Zero-point energy of ²³Na¹⁶O from local energies

The ²Π state of ²³Na¹⁶O, not rotating and with electron spin ignored, is modelled in cm⁻¹ on the whole line by

H = −3.02 d²/dx² + V, V = 20230y² − 3500y³ + 3500y⁴, y = 1 − e⁻ˣ < 1.

Here x = 1.3(r − 2.045) for a bond length r in Å, and the reduced mass 9.4324 u gives the kinetic coefficient K = 3.02. V was fitted to CCSD(T)/def2-TZVPP energies from 1.76 to 2.59 Å (rms error 5 cm⁻¹ about its unrounded minimum) and made to keep a single well outside that range; the rounded numbers define H.

Enclose the lowest eigenvalue E₀, and test the spectroscopic formulas for ²³Na¹⁶O against it. All claims are about this model, not about experiment.

Bounds, including any figure marked "at least", are rounded outwards (lower ones down, upper ones up). Slacks and percentages come from the printed numbers.

Expanding, V = 20230(x² − 1.173x³ + 1.016x⁴ + …). Perturbation theory then gives levels Y₀₀ + ωₑ(v + ½) − ωₑxₑ(v + ½)², with ωₑ = 2√(3.02·20230) = 494.34644, ωₑxₑ = 3.18949 and Dunham's constant Y₀₀ = 0.24147.

A Morse curve D(y − η)² has levels (2v + 1)√(KD)(1 − η) − K(v + ½)². With D = 19375.9 and η = 0.00027, V minus that curve is about −0.001413 + 10.46y + 854.1y² − 3500y³ + 3500y⁴, which is at least −0.033 (lowest at y = −0.006). So

E₀ ≥ √(3.02·19375.9)·0.99973 − 3.02/4 − 0.033 ≥ 241.04.

For A = d/dx + W(y), H = K A†A + U with U = V − KW² + K(1 − y)dW/dy, so E₀ ≥ min U. A linear W repeats the Morse comparison. A term wy² in W would cancel the −3500y³ at w ≈ −7.07, and keeps U bounded below for |w| < √(3500/3.02) = 34.0. Take

W = −0.586 + 81.96y − 7.03y²,
U ≈ 246.482 + 0.1121y − 39.09y² − 19.88y³ + 3351y⁴.

U has minima 246.368 at y = −0.075 and 246.368 at y = 0.078, so E₀ ≥ 246.36. That removes 95% of the Morse bound's slack. It is still 0.25 under the best upper bound below, 246.6141339. In an uncertified grid solution the discarded K⟨A†A⟩ accounts for 0.00069 cm⁻¹, and the rest is the mean of U above the bound.

From above, take φ = exp(−81.47x − 82.1e⁻ˣ). Integrating by parts, 164.2⟨yⁿ⁺¹⟩ = (1.26 − n)⟨yⁿ⟩ + n⟨yⁿ⁻¹⟩, so ⟨y⟩ = 0.007674, ⟨y²⟩ = 0.006102285, ⟨y³⟩ = 6.596×10⁻⁵ and ⟨y⁴⟩ = 0.0001108. The kinetic energy is 3.02·81.47/2, and

E₀ ≤ ⟨H⟩ ≈ 123.0197 + 123.4492 − 0.2309 + 0.3878, at most 246.626.

The local energy Hφ/φ ≈ 246.743 + 64.46y − 126y² − 3500y³ + 3500y⁴ has variance σ² = 18.546. Also V ≥ 19400(y − 0.0007)² − 1, which puts E₁ above 717.8. Temple's inequality, E₀ ≥ ⟨H⟩ − σ²/(E₁ − ⟨H⟩), then lowers ⟨H⟩ by 18.546/(717.8 − 246.626) ≈ 0.0394, to E₀ ≥ 246.586.

Now multiply φ by a polynomial F(y). Any positive ψ gives Barta's bound E₀ ≥ min Hψ/ψ, which is the factorization with W = −ψ′/ψ; a linear program chooses F for it. Temple's bound uses the F of lowest energy (Ritz's). Each slack is the distance below 246.6141339, relative to the anharmonic shift |E₀ − ωₑ/2| = 0.559.

degree ≤ | Barta | slack | Temple | slack | Ritz (upper) | time
0 | −145.94 | 70200% | 246.586 | 5.0% | 246.626 | 300 ms
2 | 55.34 | 34200% | 246.587 | 4.9% | 246.626 | 400 ms
4 | 165.84 | 14400% | 246.6141250 | 0.0016% | 246.6141353 | 500 ms
6 | 184.48 | 11100% | 246.6141338 | 1.8×10⁻⁵% | 246.6141339 | 700 ms
8 | 185.17 | 11000% | 246.6141338 | 1.8×10⁻⁵% | 246.6141339 | 1.8 s

As x → ∞ (y → 1) the local energy tends to V(1) − Kp² = 20230 − 3.02·81.47² = 185.170082 for every F that is positive at y = 1, because φ decays faster than the true state. No Barta bound of this form can pass that value.

No Barta bound in the table passes Temple's for φ alone. For ²³Na¹⁶O the best enclosure is 246.6141338 ≤ E₀ ≤ 246.6141339 cm⁻¹. Hence ωₑ/2 = 247.173 is too high by at least 0.55, ωₑ/2 − ωₑxₑ/4 = 246.376 is too low by at least 0.23 and ωₑ/2 − ωₑxₑ/4 + Y₀₀ = 246.61732 is too high by at least 0.0031.

Gaps and ratios use the printed bounds unless stated. Intermediate decimals and uncertified values are each rounded from full precision. The final lower bound is the table's at degree 6, and the worked certificates are lower rungs.